The monomer–dimer gas on the trellis lattice with two types of bond

The infinite trellis lattice has sites A and B in each cell (r₁,r₂). With a bare letter meaning cell 0, the bonds of type 1 are the translates of A–B, A–B(−1,0) and A–B(0,−1); those of type 2 are the translates of A–A(1,0) and B–B(1,0). Dimers cover bonds, no two sharing a site, with activity 2z on type 1 and z on type 2, where z = 1. Bound the pressure p = lim (ln Z)/N per site.

Bounds are rounded outwards (lower ones down, upper ones up). Gaps and percentages come from the printed numbers.

By Heilmann–Lieb the matching polynomial's roots are real, with squares x ≤ 4×7 = 28, as a path continues along bonds of total weight at most 7. So p is the mean of g(x) = ½ ln(1 + x), whose derivatives alternate in sign. By Godsil, ⟨xᵏ⟩ counts closed walks of length 2k on the tree of self-avoiding paths, each outward step weighted by its activity over z.

From any site, the paths of 1, 2, … steps weigh 8, 50, 290, 1658, 9338, and the closed walks of 2, 4, … steps 8, 8² + 3×2×6 + 2×7 = 114, 8³ + 2×8×50 + 3×2×6² + 2×7² + 290 = 1916, then 34854 and 664268.
With two rings of 3 bonds per cell, of total weight 8, the mean first departs from that on the tree of all non-reversing paths at k = 3: 1940 − 6×8/2 = 1916.

For k = 0, 1, …, the moments mₖ = ⟨xᵏ⟩ begin 1, 8, 114, 1916, 34854, 664268, 13054644, 262194472. The means of (28 − x)xᵏ begin 20, 110, 1276, 18794, 311644, 5544860.

A Gauss, Radau or Lobatto rule replaces the spectrum by a few weighted nodes with the same moments up to order K, fixing none, one or both ends of x's range as nodes. The others are the roots of a polynomial that is orthogonal under the weight which vanishes at those ends. The rule integrates a Hermite interpolant of g, whose remainder has one sign, so rules with a node at 0 give lower bounds and the others upper bounds.
K = 1: Lobatto gives (5/7) g(0) + (2/7) g(28), so p ≥ 0.481.
   Gauss gives g(8), so p ≤ 1.099.
K = 2: Radau gives (25/57) g(0) + (32/57) g(57/4), so p ≥ 0.764.
   Radau gives (8/9) g(11/2) + (1/9) g(28) ≈ 0.832 + 0.187, so p ≤ 1.019.
K = 3: Lobatto gives (305/812) g(0) + 0.5782 g(58/5) + (53/1148) g(28) ≈ 0 + 0.7325 + 0.0777, so p ≥ 0.810.
   Gauss, from the roots of 25x² − 502x + 1166, gives 0.6386 g(2.681) + 0.3614 g(17.40) ≈ 0.4161 + 0.5263, so p ≤ 0.943.
K = 4: Radau, from the roots of 583x² − 15102x + 75575, gives 0.2808 g(0) + 0.46610 g(6.7776) + 0.2531 g(19.13) ≈ 0 + 0.4780 + 0.3799, so p ≥ 0.857.
   Radau, from the roots of 3355x² − 58880x + 109791, gives 0.5766 g(2.121) + 0.403958 g(15.4289) + 0.01944 g(28) ≈ 0.3281 + 0.5653 + 0.0327, so p ≤ 0.927.
K = 5: Lobatto, from the roots of 36597x² − 858308x + 3703609, gives 0.2542 g(0) + 0.4417 g(5.701) + 0.2960 g(17.75) + 0.008121 g(28) ≈ 0 + 0.4201 + 0.4338 + 0.0137, so p ≥ 0.867.
   Gauss, from the roots of 21221x³ − 672024x² + 5207017x − 5704836, gives 0.45793 g(1.3070) + 0.35418 g(10.205) + 0.18789 g(20.156) ≈ 0.19140 + 0.42791 + 0.28671, so p ≤ 0.907.

Gaps are relative to the last row's midpoint, p ≈ 0.890, and some odd K are skipped.
K | p ≥ | p ≤ | gap/p
6 | 0.880 | 0.902 | 2.5%
7 | 0.882 | 0.896 | 1.6%
8 | 0.8865 | 0.8939 | 0.83%
10 | 0.8886 | 0.8913 | 0.30%
12 | 0.88939 | 0.89037 | 0.11%
These rules and 12 exact moments took 0.6 s. The Mayer series begins 4 − 57/2 + 958/3 − 17427/4 ≈ −4062, with growing terms. Over a range of z, K = 8 gives:
z | p ≥ | p ≤
1/4 | 0.45666 | 0.45686
1/2 | 0.6549 | 0.6566
1 | 0.8865 | 0.8939
2 | 1.142 | 1.165
4 | 1.413 | 1.463
10 | 1.785 | 1.886

The covered share of the sites is ρ = ⟨zx/(1 + zx)⟩. Its derivatives in x alternate too, and the rules without the top node are Padé approximants. These are the first few.
ρ ≤ 8z/(1 + 8z) ≤ 0.8889
ρ ≥ 32z/(4 + 57z) ≥ 0.5245
ρ ≤ (200z + 1166z²)/(25 + 502z + 1166z²) ≤ 0.8069
ρ ≥ (4664z + 54354z²)/(583 + 15102z + 75575z²) ≥ 0.6467
ρ ≤ (169768z + 2956998z² + 5704836z³)/(21221 + 672024z + 5207017z² + 5704836z³) ≤ 0.7611
K = 12 gives 0.7179 ≤ ρ ≤ 0.7232. The Bethe approximation, which ignores rings, gives p ≈ 0.8938, and that lies 0.39% of p above the upper bound.